Stability against breakup of charges (+3, −3, +1, −1) of masses (3, 2, 1, 1)

Four point charges move in continuous three-dimensional space, with H = Σ pᵢ²/2mᵢ + Σᵢ<ⱼ qᵢqⱼ/rᵢⱼ and ħ = 1. Particles 1 to 4 have charges +3, −3, +1, −1 and masses 3, 2, 1, 1. E is the bottom of the spectrum, at zero total momentum. Labels such as 12 name groups of particles. Is there a bound state, and by how much?

All bounds are rounded outwards (lower ones down, upper ones up). Percentages come from the printed numbers and, except the first trial function's, are rounded down.

By the HVZ theorem the continuum starts at the lowest breakup into two fragments. A trial energy proves binding only against lower bounds on those. A fragment with no attraction counts as 0, and a pair with attraction −g/r and ν = 1/mᵢ + 1/mⱼ has −g²/(2ν). Triples are bounded below by a verified local energy (Barta) or by their pairs. Upper bounds come from Gaussians or from their own breakups. Rounded outwards:
12: g = 9, ν = 5/6, energy −48.6
14: g = 3, ν = 4/3, energy −3.375
23: g = 3, ν = 1.5, energy −3
34: g = 1, ν = 2, energy −0.25
123: [−48.69056, −48.60000], not shown to be below its pair 12
124: [−48.68032, −48.60000], not shown to be below its pair 12
134: [−3.38312, −3.37500], not shown to be below its pair 14
234: [−3.00408, −3.00000], not shown to be below its pair 23

The breakups are:
fragments | their charges | energy
12 + 34 | 0, 0 | −48.85
124 + 3 | −1, +1 | [−48.68032, −48.60000]
123 + 4 | +1, −1 | [−48.69056, −48.60000]
14 + 23 | +2, −2 | −6.375
134 + 2 | +3, −3 | [−3.38312, −3.37500]
234 + 1 | −3, +3 | [−3.00408, −3.00000]
13 + 24 | +4, −4 | 0
The lowest is 12 + 34.

A first trial function is exp(−Σ aᵢⱼrᵢⱼ²), with a₁₂ = 33, a₁₄ = 0.0097, a₂₃ = 0.0076, a₃₄ = 0.067 and the rest zero. Its kinetic energy is (3/2)Σaν ≈ (3/2)(33 × 5/6 + 0.0097 × 4/3 + 0.0076 × 1.5 + 0.067 × 2) ≈ 41.5. Each ⟨1/r⟩ is √(8/(πΩ)), where Ω is the pair's resistance in a network of conductances aᵢⱼ: Ω₁₂ = 0.03030, Ω₁₃ = 62.22, Ω₁₄ = 60.52, Ω₂₃ = 62.22, Ω₂₄ = 60.52, Ω₃₄ = 14.03. The potential energy is −9 × 9.167 + 3 × 0.2023 − 3 × 0.2051 − 3 × 0.2023 + 3 × 0.2051 − 0.4260 ≈ −82.9. The total, about −41.4, is 15% short of −48.85000.

Sums of such Gaussians, with every aᵢⱼ locally optimized as a random search adds terms, under a growing cap on their widths, give in ball arithmetic the upper bounds U. Margins are relative, and rounded down.
Gaussians | U | margin below −48.85000 | seconds
1 | −41.464 | −15.2% | 0.05
3 | −48.518 | −0.680% | 0.2
8 | −48.821 | −0.0594% | 0.5
20 | −48.84855 | −0.00297% | 1.0
60 | −48.84988 | −2.46×10⁻⁴% | 2.1
200 | −48.84995 | −1.03×10⁻⁴% | 8.6

The best U stays 5.0×10⁻⁵ above the fragments' upper bound, with ⟨r₂₄⟩ = 130 in the last trial state. So no binding is found, though these bounds don't exclude it. A separate splitting of H into triples gives E ≥ −48.95, so the binding energy is at most 0.100.